Rydberg blockade on a three-bladed propeller of triangles, at detuning Δ = 0

Among 7 atoms, the blockaded pairs are 1–2, 1–3, 1–4, 1–5, 1–6, 1–7, 2–3, 4–5, 6–7. No such pair may be doubly excited. In units of half the Rabi frequency, H = −Σ σˣᵢ − Δk on the allowed configurations, where k counts excited atoms and Δ = 0. Bound the lowest energy E₀.

Bounds, including those on Hψ/ψ, ⟨k⟩ and the cliques' levels, are rounded outwards (lower ones down, upper ones up). Widths come from the printed bounds.

Keeping the blockade only inside the cliques {1,2,3}, {4,5}, {6,7} enlarges the space, which can only lower the energy. Each clique is then a superatom whose drive grows as √size, with lowest level −√3 > −1.733 and −√2 > −1.415, so E₀ ≥ −1.733 − 2×1.415 = −4.563.

Off-diagonal elements are ≤ 0, so E₀ ≥ min Hψ/ψ for any ψ > 0 (Barta). The N(k) configurations with k excitations leave at most F(k) atoms free to be excited. Take ψ = 0.65ᵏ. Then Hψ/ψ (last column) is lowest for an excited set that leaves the most free:
k | N | such a set | its free atoms | F | −k/0.65 − 0.65F ≥
0 | 1 | {} | {1…7} | 7 | −4.55
1 | 7 | {2} | {4,5,6,7} | 4 | −4.14
2 | 12 | {2,4} | {6,7} | 2 | −4.38
3 | 8 | {2,4,6} | {} | 0 | −4.62
So this ψ gives E₀ ≥ −4.62. From above, ψ = 0.7ᵏ weights the rows by N×0.49ᵏ ≈ 1, 3.43, 2.88, 0.941. The unrounded weights give ⟨k⟩ ≥ 1.456, so E₀ ≤ −(2/0.7)⟨k⟩ ≤ −4.16.

Now let ψ be any function of k. Barta gives E₀ ≥ −4.34 if every ratio r(k) = ψ(k+1)/ψ(k) has F(k)r(k) ≤ 4.34 − k/r(k−1). Rounding each down:
  r(0) = 4.34/7 → 0.62
  r(1) = (4.34 − 1/0.62)/4 → 0.681
  r(2) = (4.34 − 2/0.681)/2 → 0.701
and finally 4.34 − 3/0.701 ≈ 0.060 ≥ 0. This is a tridiagonal eigenproblem with squared off-diagonals (k+1)F(k) = 7, 8, 6. Rayleigh's upper bound replaces F(k) by its mean (k+1)N(k+1)/N(k), giving 7, 2²×12/7 ≈ 6.86, 3²×8/12 ≈ 6.00.

Or each excited atom brings its own factor:
atoms | neighbours | factor | true occupation ≈
2…7 | 2: {1,3} | 0.69 | 0.24
1 | 1: {2…7} | 0.23 | 0.01
Of the 28 configurations, none is worse than the first of these three:
  none excited, all free: −0.23 − 6×0.69 ≥ −4.370
  {2,4,6} excited, none free: −3/0.69 ≥ −4.348
  {1} excited, none free: −1/0.23 ≥ −4.348
So E₀ ≥ −4.370, against −4.62 with one factor.

Barta's and Rayleigh's bounds, each optimized separately, with parameters counted after symmetry and widths relative to the 4.27341 that driving provably gains:
  ψ(k), from the two tridiagonal eigenvalues (3 parameters): [−4.3315, −4.1773], 3.6%
  a factor per excited atom (2 parameters): [−4.3589, −4.2728], 2.0%
  × a function of k (4 parameters): [−4.27342, −4.27341], <0.001%
  eigenvector (all 28 configurations): [−4.27342, −4.27341]

Elsewhere ψ(k) gives [−1.52, −1.48] at Δ = −4, [−8.21, −8.12] at Δ = 2 and [−60.30, −60.29] at Δ = 20. For large Δ the ends approach −3Δ − 6/Δ and −3Δ − 6.00/Δ.